Casimir inequalities for the spin-1 Heisenberg diamond chain

Each cell n ∈ ℤ has spins aₙ, bₙ and cₙ of length 1 (ħ = 1), and

H = Σₙ [aₙ·bₙ + aₙ·cₙ + bₙ·aₙ₊₁ + cₙ·aₙ₊₁ + 2 bₙ·cₙ].

Bound the ground-state energy per cell, e, in exact rationals by adding angular momenta.

Bounds and percentage ranges are rounded outwards (lower ends down, upper ends up). The gap and percentages come from the printed bounds.

Averaged over n, let x = ⟨aₙ·bₙ + aₙ·cₙ + bₙ·aₙ₊₁ + cₙ·aₙ₊₁⟩/4 and y = ⟨bₙ·cₙ⟩, so that e = 4x + 2y. A block here is two groups of spins, with one coupling inside each and one between them. The pairs in a group of total length A add up to [A(A + 1) − Σs(s + 1)]/2, and groups of lengths A ≥ B have a scalar product in [−B(A + 1), AB]. A block's lowest level, averaged over its images under the lattice's symmetries, is a linear inequality on the means, and a linear program combines these.

Single bonds give x ≥ −2 and y ≥ −2, so e ≥ −8 − 4 = −12.

Blocks of three spins:
- (a₁ + b₁ + c₁)² ≥ 0 puts its three pairs' sum at or above (0 − 3×2)/2, so 2x + y ≥ −3 (the last optimum had −6).
Then e = 2(2x + y) ≥ −6. An optimal point is x = −1, y = −1.

Blocks of four spins:
- With b₁ + c₁ of length 0, 1 or 2, (a₁ + a₂)·(b₁ + c₁) + 3 b₁·c₁ is at least 0 − 6 = −6, −3 − 3 = −6 or −6 + 3 = −3, so 4x + 3y ≥ −6 (was −7).
- With b₁ + c₁ of length 0, 1 or 2, 2 (a₁ + a₂)·(b₁ + c₁) + 3 b₁·c₁ is at least 0 − 6 = −6, −6 − 3 = −9 or −12 + 3 = −9, so 8x + 3y ≥ −9 (was −11).
Then e = (1/3)(4x + 3y) + (1/3)(8x + 3y) ≥ −2 − 3 = −5. An optimal point is x = −3/4, y = −1. Such blocks of five or six gain nothing in x and y alone.

All two-group blocks of up to six among seven consecutive spins (ordered a₁, b₁, c₁, a₂, …), with 9 unknowns, stay at −5.

From above, take products of blocks in which two groups at full length are coupled to their least total spin. The projection theorem gives the moments, and a bond between blocks has their product. Periods of 1, 2 and 3 cells were searched.
- Single spins, repeated every cell: point a₁, c₁ up and b₁ down. Then x = (−2×1 + 2×1)/4 = 0 and y = −1, so e ≤ −2.
- Pairs, repeated every cell: couple b₁ with c₁ to a singlet, so that ⟨b₁·c₁⟩ = −2; point a₁ up. Then x = 0 and y = −2, so e ≤ −4.
- Up to five spins: nothing lower was found.

Numerically, locally translation-invariant density matrices on 7 spins certify e ≥ −4.873 (0.5 s for the best cluster tried), and a matrix-product state of bond dimension 32 certifies e ≤ −4.802 (0.8 s). The gap between the rational bounds −5 and −4 is 1.00, about 21% of |e| ≈ 4.802. By the numerical bounds, the rational lower bound's own error is 12 to 20% of that gap.

The matrix-product state has x = −0.7007 and y = −1.0000 (uncertified). Its excess over −5, which includes its own error, is the sum of each inequality's slack times its multiplier:

inequality | slack | multiplier | product
4x + 3y ≥ −6 | 0.1972 | 1/3 | 0.0657
8x + 3y ≥ −9 | 0.3944 | 1/3 | 0.1315

These products, from the rounded means, add up to 0.1972.

With coupling J on the y bonds, e = 4x + Jy. Other blocks then matter too:
- a₂·(b₁ + c₁ + b₂ + c₂) ≥ −1×(4 + 1), so x ≥ −5/4.

J | optimal x, y | e ≥
0 to 3/2 | −5/4, 1/3 | −5 + (1/3)J
3/2 to 3 | −3/4, −1 | −3 − J
3 to 4 | 0, −2 | −2J

The trial state that gave −4 now has energy −2J, so it is a ground state for 3 ≤ J ≤ 4.